Temple and Schur bounds for V₃Cr as a cubane

Sites 1, 3, 4 are V⁴⁺ (s = 1/2); site 2 is Cr³⁺ (s = 3/2). H = Σ J Sᵢ·Sⱼ over 6 bonds (model values, cm⁻¹):
J = 80 on 1–4
J = 60 on 1–3
J = 40 on 3–4
J = 10 on 1–2, 2–4
J = 8 on 2–3
Bound E(S), the lowest energy of total spin S, and find the ground state's spin.

Bounds are rounded outwards (lower ones down, upper ones up), and the terms of Schur's sum are rounded up. Errors and differences come from the printed numbers.

With S(…) summing spins, H is H₀ = 80 S₁·S₄ + 40 S(1,4)·S₃ + 10 S(1,3,4)·S₂ plus V = 20 S₁·S₃ − 2 S₂·S₃. If S(1,4) and S(1,3,4) have spins a and b, H₀ has Kambe's levels ε = 20 a(a+1) + 15 b(b+1) + 5 S(S+1) − 93.75. Piece by piece,
  20 S₁·S₃ ≥ −20×(1/2)×(1/2 + 1) = −15
  −2 S₂·S₃ ≥ −2×(3/2)×(1/2) = −1.5
So V ≥ −15 − 1.5 = −16.5.

By Weyl, a sector's nth level is at least its nth ε − 16.5; ρ is this bound for n = 2. Its first Kambe state has ⟨H⟩ = η ≥ E, where each bond of V adds J × projection factors × the dot product of the groups it joins. V's squared elements w to other states follow from 6j symbols, and only nonzero ones are listed. Temple gives E ≥ η − Σw/(ρ − η) if η < ρ. The Schur complement gives E ≥ L if L < ρ and Σ w/(ε − 16.5 − L) ≤ η − L.

S = 1, 3 multiplets: (a, b) = (0, 1/2) at ε = −72.5, (1, 1/2) at −32.5, (1, 3/2) at 12.5.
  η = −72.5 + 0 − 2×(−5/4) = −70, and ρ = −49.
  To (1, 1/2) at −32.5: w = 20²×3/16 = 75
  Temple: E ≥ −70 − 75/21 ≥ −73.58.
  Schur: L = −73.12 works, as 75/24.12 ≤ 3.11 ≤ 3.12.

S = 2, 3 multiplets: (a, b) = (0, 1/2) at ε = −52.5, (1, 1/2) at −12.5, (1, 3/2) at 32.5.
  η = −52.5 + 0 − 2×(3/4) = −54, and ρ = −29.
  To (1, 1/2) at −12.5: w = 20²×3/16 = 75
  Temple: E ≥ −54 − 75/25 ≥ −57.00.
  Schur: L = −56.71 works, as 75/27.71 ≤ 2.707 ≤ 2.71.

Diagonalization certifies −72.5677 ≤ E(1) ≤ −72.5676. Errors from that upper end, relative to η − E ≈ −70 + 72.5676 = 2.5676, with Schur and Ritz keeping the lowest Kambe states exactly:
  Weyl: ≥ −89 (640%)
  Temple: ≥ −73.58 (39%)
  1 state: ≥ −73.12 (22%), ≤ −70 (100%)
  2 states: ≥ −72.5683 (0.027%), ≤ −72.5656 (0.078%)
Second-order perturbation theory, −70 − 75/40 ≈ −71.88, is too high by 27% of η − E.

For other spins Weyl gives E(0) ≥ −14 from (1, 3/2), E(3) ≥ 46 from (1, 3/2). So S = 1 is lowest, by between −56.71 + 72.5676 = 15.8576 and −54 + 72.5677 = 18.5677 cm⁻¹.